The one-dimensional soft-Coulomb model of [H–H–He–H–H]²⁺

Four electrons on a continuous line repel by w(r) = 1/√(r² + 1), in atomic units. Fixed nuclei of charges 1, 1, 2, 1 and 1 at x = −5.25, −3.25, 0.75, 2.25 and 5.25 attract each with v(x) = −1/√((x + 5.25)² + 1) − 1/√((x + 3.25)² + 1) − 2/√((x − 0.75)² + 1) − 1/√((x − 2.25)² + 1) − 1/√((x − 5.25)² + 1). E is the lowest singlet, and E′ the lowest triplet. Nuclear repulsion is not included.

Bounds, including those on v, orbital energies and Onsager's cost, are rounded outwards (lower ones down, upper ones up). Gaps and the percentage recovered come from the printed numbers.

Cutting the line at ±12 with Neumann conditions can only lower E, and v ≥ −0.549 outside. With one, two, three or four electrons out there, their repulsion dropped and the rest bounded as below, the energy is at least −6.338 − 0.549 = −6.887, −4.791 − 2 × 0.549 = −5.889, −2.751 − 3 × 0.549 = −4.398 or −4 × 0.549 = −2.196. So a lower bound for |x| < 12 holds on the whole line, up to −6.887.

At the nuclei, v(−5.25) = −1 − 1/√5 − 2/√37 − 1/√57.25 − 1/√111.25 = −2.003, v(−3.25) = −1/√5 − 1 − 2/√17 − 1/√31.25 − 1/√73.25 = −2.228, v(0.75) = −1/√37 − 1/√17 − 2 − 1/√3.25 − 1/√21.25 = −3.179, v(2.25) = −1/√57.25 − 1/√31.25 − 2/√3.25 − 1 − 1/√10 = −2.737 and v(5.25) = −1/√111.25 − 1/√73.25 − 2/√21.25 − 1/√10 − 1 = −1.962. Inside the cuts, orbitals 1 to 5 have energies of at least −2.751, −2.112, −1.963, −1.722, −1.540. Dropping w gives E ≥ −2 × 2.751 − 2 × 2.112 = −9.726.

Onsager: w is positive definite, so the four electrons with countercharges 0.5, 0.8, 1.2, 0.8 and 0.4 at −5.25, −3.25, 0.75, 2.25 and 5.25 have energy ≥ 0, self-terms included. In place of their repulsion, v becomes −0.5/√((x + 5.25)² + 1) − 0.2/√((x + 3.25)² + 1) − 0.8/√((x − 0.75)² + 1) − 0.2/√((x − 2.25)² + 1) − 0.6/√((x − 5.25)² + 1), at a cost of ½(4 + 0.5² + 0.8² + 1.2² + 0.8² + 0.4²)w(0) + 0.96w(1.5) + 0.4w(2) + 0.32w(3) + 0.96w(4) + 0.48w(4.5) + 0.64w(5.5) + 0.6w(6) + 0.4w(7.5) + 0.32w(8.5) + 0.2w(10.5) ≤ 5.037. The new levels inside the cuts give E ≥ −2 × 0.922 − 2 × 0.706 − 5.037 = −8.293, recovering 62% of w's effect (about 2.32).

A preliminary trial state gives E ≤ −7.4. Bazley's inequality w ≥ P[P(w + c)⁻¹P]⁻¹P − c holds for any projection P and shift c > 0. If P keeps the orbital products with energy under the cutoff −7.4 + 6c, all others stay at or above −7.4, and a finite matrix gives the bound. Projected singly, the pairs in the orbitals (1,1,2,2), even or odd under exchange, would trade means for harmonic means:
pair | number | ⟨w⟩ | 1/⟨1/(w + 0.02)⟩ − 0.02
(1,1) even | 1 | 0.746 | 0.677
(1,2) odd | 3 | 0.529 − 0.089 ≈ 0.440 | 0.379
(1,2) even | 1 | 0.529 + 0.089 ≈ 0.618 | 0.493
(2,2) even | 1 | 0.490 | 0.353
First order is about −9.726 + 0.746 + 3 × 0.440 + 0.618 + 0.490 ≈ −6.552. The cutoff −7.28 keeps 136 singlets and gives −7.420. The best trial state's main configurations in the first eight orbitals have these uncertified weights.
orbitals | energy | in that matrix's lowest state | in the best trial state
(1,1,2,3) | −2 × 2.751 − 2.112 − 1.963 = −9.577 | 0.2203 | 0.2189
(1,1,3,4) | −2 × 2.751 − 1.963 − 1.722 = −9.187 | 0.1807 | 0.1813
(1,1,2,4) | −2 × 2.751 − 2.112 − 1.722 = −9.336 | 0.1652 | 0.1637
(1,1,3,5) | −2 × 2.751 − 1.963 − 1.540 = −9.005 | 0.1206 | 0.1201
(1,1,2,2) | −2 × 2.751 − 2 × 2.112 = −9.726 | 0.1046 | 0.1037
(1,1,3,3) | −2 × 2.751 − 2 × 1.963 = −9.428 | 0.0765 | 0.0726
(1,1,4,4) | −2 × 2.751 − 2 × 1.722 = −8.946 | 0.0454 | 0.0447
all others | – | 0.0867 | 0.0950

Rayleigh–Ritz with walls at ±12 gives upper bounds, and gaps are relative to w's effect, 2.32.
c | cutoff | Neumann states | lower | upper | gap | time
0.02 | −7.28 | 136 | −7.420 | −7.401 | 0.82% | 0.25 s
0.15 | −6.5 | 348 | −7.4110 | −7.4038 | 0.31% | 0.58 s
0.3 | −5.6 | 841 | −7.4078 | −7.4047 | 0.13% | 1.6 s
At the fixed cutoff −6.5, c = 0.0075 gives −7.4133, c = 0.075 gives −7.4120, c = 0.15 gives −7.4110 and c = 0.165 gives only the omitted states' −6.5 − 6 × 0.165 = −7.49. Altogether −7.4078 ≤ E ≤ −7.4047.

The same method encloses the other state.
state | bound without w (inside the cuts) | main orbitals and weight | lower | upper | minus E
lowest triplet | −9.577 | (1,1,2,3), 40% | −7.4038 | −7.4007 | [0.0009, 0.0071]

Moving the five nuclei gives:
spacings | nuclear repulsion | that plus E | E′ − E (≥ 0 by Lieb–Mattis)
1, 3, 0.5, 2 | 5.6261 | [−3.2971, −3.2933] | [0.1042, 0.1121]
1.5, 3.5, 1, 2.5 | 4.4710 | [−3.6064, −3.6030] | [0.0197, 0.0291]
2, 4, 1.5, 3 | 3.64327 | [−3.7646, −3.7614] | [0.0009, 0.0071]
2.5, 4.5, 2, 3.5 | 3.0568 | [−3.8044, −3.7978] | [0, 0.0071]
3.5, 5.5, 3, 4.5 | 2.3041 | [−3.7358, −3.7270] | [0, 0.0089]
So along this path the total has a local minimum between (2, 4, 1.5, 3) and (3.5, 5.5, 3, 4.5).